Rydberg blockade on a 15-site patch of the square lattice, at detuning Δ = 6

15 atoms sit on a square grid of spacing 1 (dots are empty):
  .  1  .
  2  3  .
  4  5  6
  7  8  9
 10 11 12
 13 14  .
  . 15  .
A radius of 1.2 blockades 20 pairs: 1–3, 2–3, 2–4, 3–5, 4–5, 4–7, 5–6, 5–8, 6–9, 7–8, 7–10, 8–9, 8–11, 9–12, 10–11, 10–13, 11–12, 11–14, 13–14, 14–15. No such pair may be doubly excited. In units of half the Rabi frequency, H = −Σ σˣᵢ − Δk on the allowed configurations, where k counts excited atoms and Δ = 6. Bound the lowest energy E₀.

Bounds, including those on Hψ/ψ, ⟨k⟩ and the cliques' levels, are rounded outwards (lower ones down, upper ones up). Widths come from the printed bounds.

Keeping the blockade only inside the cliques {1,3}, {2,4}, {5,6}, {7,8}, {9}, {10,13}, {11,12}, {14,15} enlarges the space, which can only lower the energy. Each clique is then a superatom whose drive grows as √size, with lowest level −(6 + √(36 + 4×2))/2 > −6.317 and −(6 + √(36 + 4×1))/2 > −6.163, so E₀ ≥ −7×6.317 − 6.163 = −50.382.

Off-diagonal elements are ≤ 0, so E₀ ≥ min Hψ/ψ for any ψ > 0 (Barta). The N(k) configurations with k excitations leave at most F(k) atoms free to be excited. Take ψ = 3.3ᵏ. Then Hψ/ψ (last column) is lowest for an excited set that leaves the most free:
k | N | such a set | its free atoms | F | −k/3.3 − 6k − 3.3F ≥
0 | 1 | {} | {1…15} | 15 | −49.5
1 | 15 | {1} | {2,4…15} | 13 | −49.21
2 | 85 | {1,2} | {5…15} | 11 | −48.91
3 | 235 | {1,2,15} | {5…13} | 9 | −48.61
4 | 343 | {1,2,13,15} | {5…9,11,12} | 7 | −48.32
5 | 268 | {1,2,7,13,15} | {5,6,9,11,12} | 5 | −48.02
6 | 109 | {1,2,5,7,13,15} | {9,11,12} | 3 | −47.72
7 | 20 | {1,2,5,7,9,11,13} | {15} | 1 | −47.43
8 | 1 | {1,2,5,7,9,11,13,15} | {} | 0 | −50.43
So this ψ gives E₀ ≥ −50.43. From above, ψ = 14ᵏ weights the rows by N×196ᵏ, mostly k = 7 (9.2%) and k = 8 (90.5%). The unrounded weights give ⟨k⟩ ≥ 7.902, so E₀ ≤ −(6 + 2/14)⟨k⟩ ≤ −48.54.

Now let ψ be any function of k. Barta gives E₀ ≥ −49.43 if every ratio r(k) = ψ(k+1)/ψ(k) has F(k)r(k) ≤ 49.43 − 6k − k/r(k−1). Rounding each down:
  r(0) = 49.43/15 → 3.295
  r(1) = (49.43 − 6 − 1/3.295)/13 → 3.317
  r(2) = (49.43 − 12 − 2/3.317)/11 → 3.347
  r(3) = (49.43 − 18 − 3/3.347)/9 → 3.392
  r(4) = (49.43 − 24 − 4/3.392)/7 → 3.464
  r(5) = (49.43 − 30 − 5/3.464)/5 → 3.597
  r(6) = (49.43 − 36 − 6/3.597)/3 → 3.92
  r(7) = (49.43 − 42 − 7/3.92)/1 → 5.644
and finally 49.43 − 48 − 8/5.644 ≈ 0.013 ≥ 0. This is a tridiagonal eigenproblem with squared off-diagonals (k+1)F(k) = 15, 26, 33, 36, 35, 30, 21, 8. Rayleigh's upper bound replaces F(k) by its mean (k+1)N(k+1)/N(k), giving 15, 2²×85/15 ≈ 22.7, 3²×235/85 ≈ 24.9, 4²×343/235 ≈ 23.4, 5²×268/343 ≈ 19.5, 6²×109/268 ≈ 14.6, 7²×20/109 ≈ 8.99, 8²×1/20 ≈ 3.20.

Or each excited atom brings its own factor:
atoms | neighbours | factor | true occupation ≈
1, 15 | 1: {3} | 5.37 | 0.97
2, 13 | 2: {3,4} | 5.37 | 0.97
6, 12 | 6: {5,9} | 0.93 | <0.0001
3, 14 | 3: {1,2,5} | 0.93 | <0.0001
4, 10 | 4: {2,5,7} | 0.93 | <0.0001
7 | 7: {4,8,10} | 5.37 | 0.97
9 | 9: {6,8,12} | 5.37 | 0.97
5, 11 | 5: {3,4,6,8} | 5.37 | 0.97
8 | 8: {5,7,9,11} | 0.93 | <0.0001
Of the 1077 configurations, none is worse than the first of these three:
  {3,4,6,8,10,12,14} excited, none free: −42 − 7/0.93 ≥ −49.527
  {1,2,5,7,9,11,13,15} excited, none free: −48 − 8/5.37 ≥ −49.490
  none excited, all free: −8×5.37 − 7×0.93 ≥ −49.470
So E₀ ≥ −49.527, against −50.43 with one factor.

Barta's and Rayleigh's bounds, each optimized separately, with parameters counted after symmetry and widths relative to the 1.298438 that driving provably gains below −48:
  ψ(k), from the two tridiagonal eigenvalues (8 parameters): [−49.4202, −48.5530], 67%
  a factor per excited atom (9 parameters): [−49.4902, −49.2984], 15%
  × a function of k (16 parameters): [−49.3102, −49.2984], 0.91%
  × a factor per free atom (24 parameters, 0.3 s): [−49.298491, −49.298438], 0.0041%
  × pair factors at distance 2 in the blockade graph (38 parameters, 0.1 s): [−49.298463, −49.298438], 0.0019%
  eigenvector (all 1077 configurations): [−49.298439, −49.298438]

Eigenvectors also give E₀ ≥ −47.3519 at Δ = 5.75 and −51.249 at 6.25. By concavity in Δ, the ground state's ⟨k⟩ lies between 4(49.298438 − 47.3519) = 7.786152 and 4(51.249 − 49.298438) = 7.802248. So a measurement finds the one maximum independent set with probability ≥ ⟨k⟩ − 7 ≥ 0.786152 (numerically 0.81).